Bounds on the magnetization of the two-orbital Kanamori model on the chain at n = 2

Spin-½ electrons move on an infinite one-dimensional lattice. Each site i also has a second orbital, labelled i′. The bonds are j–(j+1). Each site has two bonds.

  H = Σ_bonds [−t T_ij − t′ T_i′j′] + Σ_sites [(U/2) q_i² + (U₂/2) q_i′² + U′ q_i q_i′ − J_H(2 S_i·S_i′ + (1/2) q_i q_i′ − P_ii′)],

with T_ij = Σ_σ (c†_iσ c_jσ + h.c.), q_i = n_i − 1, S_i the spin at i and P_ij = c†_i↑ c†_i↓ c_j↓ c_j↑ + h.c. Here t = 1, t′ = 1, U = 2, U₂ = 2, U′ = 1 and J_H = 0.5. There are n = 2 electrons per site. Let m be twice the total Sᶻ per site, and e(m) the lowest energy per site at that m. How large can m be in a ground state, with and without a field term −b m?

Bounds are rounded outwards (lower ones down, upper ones up), the lines' intercepts down and trial values Φ up. Percentages come from the printed numbers, and the percentage of saturation is rounded up.

Lower bounds come from Anderson's argument. In a symmetry-averaged state equivalent terms have equal means, so one cell of H − 2bSᶻ has the same mean as any cluster operator h with the same total coefficient for each type of term. That mean is at least the lowest level of h over all particle numbers. The coefficients are optimized on the sites 0 1, and then on 0 1 2, there with T_ij and S_i·S_j allowed on further pairs, in 0.5 s a point. Upper bounds are from matrix-product states of bond dimension up to 56. The gap between the two is given relative to the energy 1.474 that the lowest trial state gains over uncorrelated sites, filled at random so as to minimize just the on-site terms. These have energy −0.250.

At m = 1/2, with sites numbered from 1 as listed, the coefficients on two sites, at b = 1.444, round to
  h = −T_12 − T_1′2′ + 0.5(P_11′ + P_22′)/2 − (S_1·S_1′ + S_2·S_2′)/2 + (q_1² + q_2²)/2 + (q_1′² + q_2′²)/2 + 0.75(q_1 q_1′ + q_2 q_2′)/2 − 2.888(Sᶻ_1 + Sᶻ_2)/2 − 2.888(Sᶻ_1′ + Sᶻ_2′)/2.
With 0, 1, 2, … electrons the lowest levels are about 2.75, 0.15, −2.32, −2.81, −3.164, −2.81, −2.32, 0.15, 2.75. The proved minimum gives e ≥ −3.1644 + 1.444 × 0.5 ≥ −2.443.

At m = 3/2, the coefficients on two sites, at b = 1.47, round to
  h = −T_12 − T_1′2′ + 0.5(P_11′ + P_22′)/2 − (S_1·S_1′ + S_2·S_2′)/2 + (q_1² + q_2²)/2 + (q_1′² + q_2′²)/2 + 0.75(q_1 q_1′ + q_2 q_2′)/2 − 2.94(Sᶻ_1 + Sᶻ_2)/2 − 2.94(Sᶻ_1′ + Sᶻ_2′)/2.
The levels are about 2.75, 0.14, −2.35, −2.83, −3.190, −2.83, −2.35, 0.14, 2.75. The proved minimum gives e ≥ −3.1904 + 1.47 × 1.5 ≥ −0.986.

The table's other lower bounds, including all those on 3 sites, come from separate certificates that are not shown. Unless stated otherwise, what follows uses the better lower bound in each row. Full polarization is m = 2. Each certificate holds at every m, as a line of slope b below e(m).
m | lower bound, 2 sites | lower bound, 3 sites | upper bound | gap | the better bound's line
0 | −3.165 | −2.053 | −1.724 | 22% | −2.053
1/2 | −2.443 | −2.003 | −1.592 | 28% | −2.118 + 0.23m
2/3 | −2.202 | −1.951 | −1.502 | 30% | −2.782 + 1.246m
1 | −1.721 | −1.532 | −1.260 | 18% | −2.788 + 1.256m
4/3 | −1.231 | −1.114 | −0.957 | 11% | −2.834 + 1.29m
3/2 | −0.986 | −0.898 | −0.789 | 7.4% | −2.841 + 1.295m
The fully polarized state is a single product state, with e(2) = −0.25 exactly.

Without a field, no line may lie above a trial energy at the ground state's m. Here the state with m = 0 reaches −1.724, so m ≤ (−1.724 + 2.788)/1.256 ≤ 0.85. That is 43% of saturation at most. By convexity and spin reversal e(0) is the minimum, so full polarization costs at least −0.250 + 1.724 = 1.474 and at most −0.250 + 2.053 = 1.803 per site. To beat the state with m = 3/2, saturation needs b ≥ (−0.250 + 0.789)/0.5 ≥ 1.078.

In a field, m minimizes e − bm. A line a + sm and a trial value Φ of e − bm then require a + (s − b)m ≤ Φ.
  At b = 0.3 the state with m = 1/2 reaches −1.742, so m ≤ (−1.742 + 2.788)/(1.256 − 0.3) ≤ 1.10.
  At b = 0.5 the state with m = 1/2 reaches −1.842, so m ≤ (−1.842 + 2.788)/(1.256 − 0.5) ≤ 1.26.
  At b = 0.8 the state with m = 1 reaches −2.060, so m ≤ (−2.060 + 2.841)/(1.295 − 0.8) ≤ 1.58.
  At b = 1 the state with m = 4/3 reaches −2.290, so m ≥ (−2.290 + 2.053)/(0 − 1) ≥ 0.23 and m ≤ (−2.290 + 2.841)/(1.295 − 1) ≤ 1.87.

Convexity also brackets the field that holds a given m between chords (lower limits under 0.01 are left out):
  m = 1/2: b ≤ (−0.250 + 2.003)/1.5 ≤ 1.17
  m = 2/3: b ≤ (−0.250 + 1.951)/(4/3) ≤ 1.28
  m = 1: b ≥ (−1.532 + 1.724) ≥ 0.19 and b ≤ (−0.250 + 1.532) ≤ 1.29
  m = 4/3: b ≥ (−1.114 + 1.502)/(2/3) ≥ 0.58 and b ≤ (−0.250 + 1.114)/(2/3) ≤ 1.30
  m = 3/2: b ≥ (−0.898 + 1.502)/(5/6) ≥ 0.72 and b ≤ (−0.250 + 0.898)/0.5 ≤ 1.30